A sum of squares for the transverse-field Ising model on a graph of six sites and 13 bonds

Each site has a spin ½ with Pauli matrices X, Y, Z, and a string is a product of these. Enclose the lowest eigenvalue E₀ of
  (a) H = −Z₁Z₂ − Z₁Z₃ + 3Z₁Z₄ + 3Z₁Z₅ + 3Z₂Z₄ + 3Z₂Z₅ − Z₂Z₆ + 3Z₃Z₄ + 3Z₃Z₅ − Z₃Z₆ + 2Z₄Z₅ + 3Z₄Z₆ + 3Z₅Z₆ − 3X₁ − 3X₂ − 3X₃ − 2X₄ − 2X₅ − 3X₆
  (b) H = Z₁Z₂ + Z₁Z₃ + 2Z₁Z₄ + 2Z₁Z₅ + 2Z₂Z₄ + 2Z₂Z₅ + Z₂Z₆ + 2Z₃Z₄ + 2Z₃Z₅ + Z₃Z₆ + 2Z₄Z₅ + 2Z₄Z₆ + 2Z₅Z₆ − 2X₁ − 2X₂ − 2X₃ − 2X₄ − 2X₅ − 2X₆

Bounds are rounded outwards (lower ones down, upper ones up). Unless stated otherwise, percentages come from the rounded numbers as printed.

(a) Giving each term its own lowest eigenvalue, E₀ ≥ −46. The aim is to write the energy as a constant plus squares A†A, whose means cannot be negative. H is unchanged by the site permutations (1 2 6 3), (1 6) and (4 5). Average the ground state over the group that these generate, and write ≃ between operators that then have equal means. Then H ≃ −4Z₁Z₂ + 24Z₁Z₄ + 2Z₄Z₅ − 12X₁ − 4X₄. In A†A, two strings with real coefficients leave a cross term only if they commute, and a relative factor i reverses that. Take
  A₁ = 8 − Z₁Z₂ + 4Z₁Z₄ + 2Z₁Z₅ − 3X₁
    A₁² = 94 − 16Z₁Z₂ + 64Z₁Z₄ + 32Z₁Z₅ − 48X₁ − 8Z₂Z₄ − 4Z₂Z₅ + 16Z₄Z₅ ≃ 94 − 16Z₁Z₂ + 84Z₁Z₄ − 48X₁ + 16Z₄Z₅
  A₂ = 2 − 4X₄ − iY₄Z₅ + 2iY₄Z₆
    A₂†A₂ = 25 − 16X₄ − 8Z₄Z₅ + 16Z₄Z₆ − 4Z₅Z₆ ≃ 25 − 16X₄ − 8Z₄Z₅ + 12Z₁Z₄
Let W = A₁² + A₂†A₂, and compare it with the energy term by term:
operator | coefficient in W | in 4H
Z₁Z₂ | −16 | −16
Z₁Z₄ | 84 + 12 = 96 | 96
Z₄Z₅ | 16 − 8 = 8 | 8
X₁ | −48 | −48
X₄ | −16 | −16
1 | 94 + 25 = 119 | 0
So 4H ≃ W − 119. As ⟨W⟩ ≥ 0, E₀ ≥ −119/4 = −29.75.

For an upper bound, take these blocks side by side (unnormalized, with Z = 1 on ↑):
  |↑⟩ + 5|↓⟩ on site 1, with ⟨X₁⟩ = 5/13, ⟨Z₁⟩ = −12/13
  |↑⟩ + 5|↓⟩ on site 2, with ⟨X₂⟩ = 5/13, ⟨Z₂⟩ = −12/13
  |↑⟩ + 5|↓⟩ on site 3, with ⟨X₃⟩ = 5/13, ⟨Z₃⟩ = −12/13
  7|↑⟩ + |↓⟩ on site 4, with ⟨X₄⟩ = 7/25, ⟨Z₄⟩ = 24/25
  7|↑⟩ + |↓⟩ on site 5, with ⟨X₅⟩ = 7/25, ⟨Z₅⟩ = 24/25
  |↑⟩ + 5|↓⟩ on site 6, with ⟨X₆⟩ = 5/13, ⟨Z₆⟩ = −12/13
A term's mean is the product of its parts' means in the blocks. This gives ⟨H⟩ = −(−12/13)·(−12/13) − (−12/13)·(−12/13) + 3·(−12/13)·(24/25) + 3·(−12/13)·(24/25) + 3·(−12/13)·(24/25) + 3·(−12/13)·(24/25) − (−12/13)·(−12/13) + 3·(−12/13)·(24/25) + 3·(−12/13)·(24/25) − (−12/13)·(−12/13) + 2·(24/25)·(24/25) + 3·(24/25)·(−12/13) + 3·(24/25)·(−12/13) − 3·(5/13) − 3·(5/13) − 3·(5/13) − 2·(7/25) − 2·(7/25) − 3·(5/13) ≤ −28.5681.

Hence −29.75 ≤ E₀ ≤ −28.5681, a gap of 4.1% of the trial energy's depth below the spectrum's mean (at 0). Numerically (uncertified) E₀ ≈ −28.6753, so the lower bound has 91% of the slack. Of the unrounded lower bound's slack in the ground state, in shares rounded to add up, the squares in turn hold 34%, 66%.

(b) Term by term, E₀ ≥ −34. Average as before. Then H ≃ 4Z₁Z₂ + 16Z₁Z₄ + 2Z₄Z₅ − 8X₁ − 4X₄. Take
  A₁ = 5 − 8X₄ + 3iY₂Z₄ + 2iZ₁Y₄ + 3iZ₃Y₄ + 2iY₄Z₆
    A₁†A₁ = 115 − 80X₄ − 48Y₂Y₄ + 32Z₁Z₄ + 48Z₃Z₄ + 32Z₄Z₆ + 12Z₁Z₃ + 8Z₁Z₆ + 12Z₃Z₆ ≃ 115 − 80X₄ − 48Y₁Y₄ + 112Z₁Z₄ + 24Z₁Z₂ + 8Z₁Z₆
  A₂ = 4 + Z₄Z₆ − 3X₆ − Z₁Z₆
    A₂² = 27 + 8Z₄Z₆ − 24X₆ − 8Z₁Z₆ − 2Z₁Z₄ ≃ 27 + 6Z₁Z₄ − 24X₁ − 8Z₁Z₆
  A₃ = Z₂ + 2Z₃ + 5Z₄ + 3Z₅ + 8Z₆ − 2iY₄ − 6iY₆
    A₃†A₃ = 143 + 4Z₂Z₃ + 10Z₂Z₄ + 6Z₂Z₅ + 16Z₂Z₆ + 20Z₃Z₄ + 12Z₃Z₅ + 32Z₃Z₆ + 30Z₄Z₅ + 80Z₄Z₆ − 20X₄ + 48Z₅Z₆ − 96X₆ + 24Y₄Y₆ ≃ 143 + 4Z₁Z₆ + 176Z₁Z₄ + 48Z₁Z₂ + 30Z₄Z₅ − 20X₄ − 96X₁ + 24Y₁Y₄
Let W = A₁†A₁ + 2A₂² + 2A₃†A₃:
operator | in W | in 30H
Z₁Z₂ | 24 + 2·48 = 120 | 120
Z₁Z₄ | 112 + 2·6 + 2·176 = 476 | 480
Z₄Z₅ | 2·30 = 60 | 60
X₁ | 2·(−24) + 2·(−96) = −240 | −240
X₄ | −80 + 2·(−20) = −120 | −120
Y₁Y₄ | −48 + 2·24 = 0 | 0
Z₁Z₆ | 8 + 2·(−8) + 2·4 = 0 | 0
1 | 115 + 2·27 + 2·143 = 455 | 0
So 30H ≃ W − 455 + 4Z₁Z₄. As ⟨W⟩ ≥ 0 and no string's mean exceeds 1 in size, E₀ ≥ (−455 − 4)/30 = −153/10 = −15.3.

For an upper bound, take these blocks side by side:
  |↑↑↑⟩ + |↑↑↓⟩ + 5|↑↓↑⟩ + 2|↑↓↓⟩ + |↓↑↑⟩ + |↓↑↓⟩ + 2|↓↓↑⟩ + |↓↓↓⟩ on sites 1, 4 and 6, with ⟨X₁⟩ = ⟨X₆⟩ = 14/19, ⟨Z₁⟩ = ⟨Z₆⟩ = 12/19, ⟨X₄⟩ = 10/19, ⟨Z₄⟩ = −15/19, ⟨Z₁Z₄⟩ = ⟨Z₄Z₆⟩ = −12/19
  |↑↑↑⟩ + 5|↑↑↓⟩ + |↑↓↑⟩ + 2|↑↓↓⟩ + |↓↑↑⟩ + 2|↓↑↓⟩ + |↓↓↑⟩ + |↓↓↓⟩ on sites 2, 3 and 5, with ⟨X₂⟩ = ⟨X₃⟩ = 14/19, ⟨Z₂⟩ = ⟨Z₃⟩ = 12/19, ⟨X₅⟩ = 10/19, ⟨Z₅⟩ = −15/19, ⟨Z₂Z₅⟩ = ⟨Z₃Z₅⟩ = −12/19
This gives ⟨H⟩ = (12/19)·(12/19) + (12/19)·(12/19) + 2·(−12/19) + 2·(12/19)·(−15/19) + 2·(12/19)·(−15/19) + 2·(−12/19) + (12/19)·(12/19) + 2·(12/19)·(−15/19) + 2·(−12/19) + (12/19)·(12/19) + 2·(−15/19)·(−15/19) + 2·(−12/19) + 2·(−15/19)·(12/19) − 2·(14/19) − 2·(14/19) − 2·(14/19) − 2·(10/19) − 2·(10/19) − 2·(14/19) = −5126/361 ≤ −14.1994.

Hence −15.3 ≤ E₀ ≤ −14.1994, a gap of 7.8% of the trial energy's depth below the spectrum's mean (at 0). Numerically E₀ ≈ −14.8897, so the upper bound has 63% of the slack. The squares hold 32%, 25%, 24%, and the leftover terms 19%.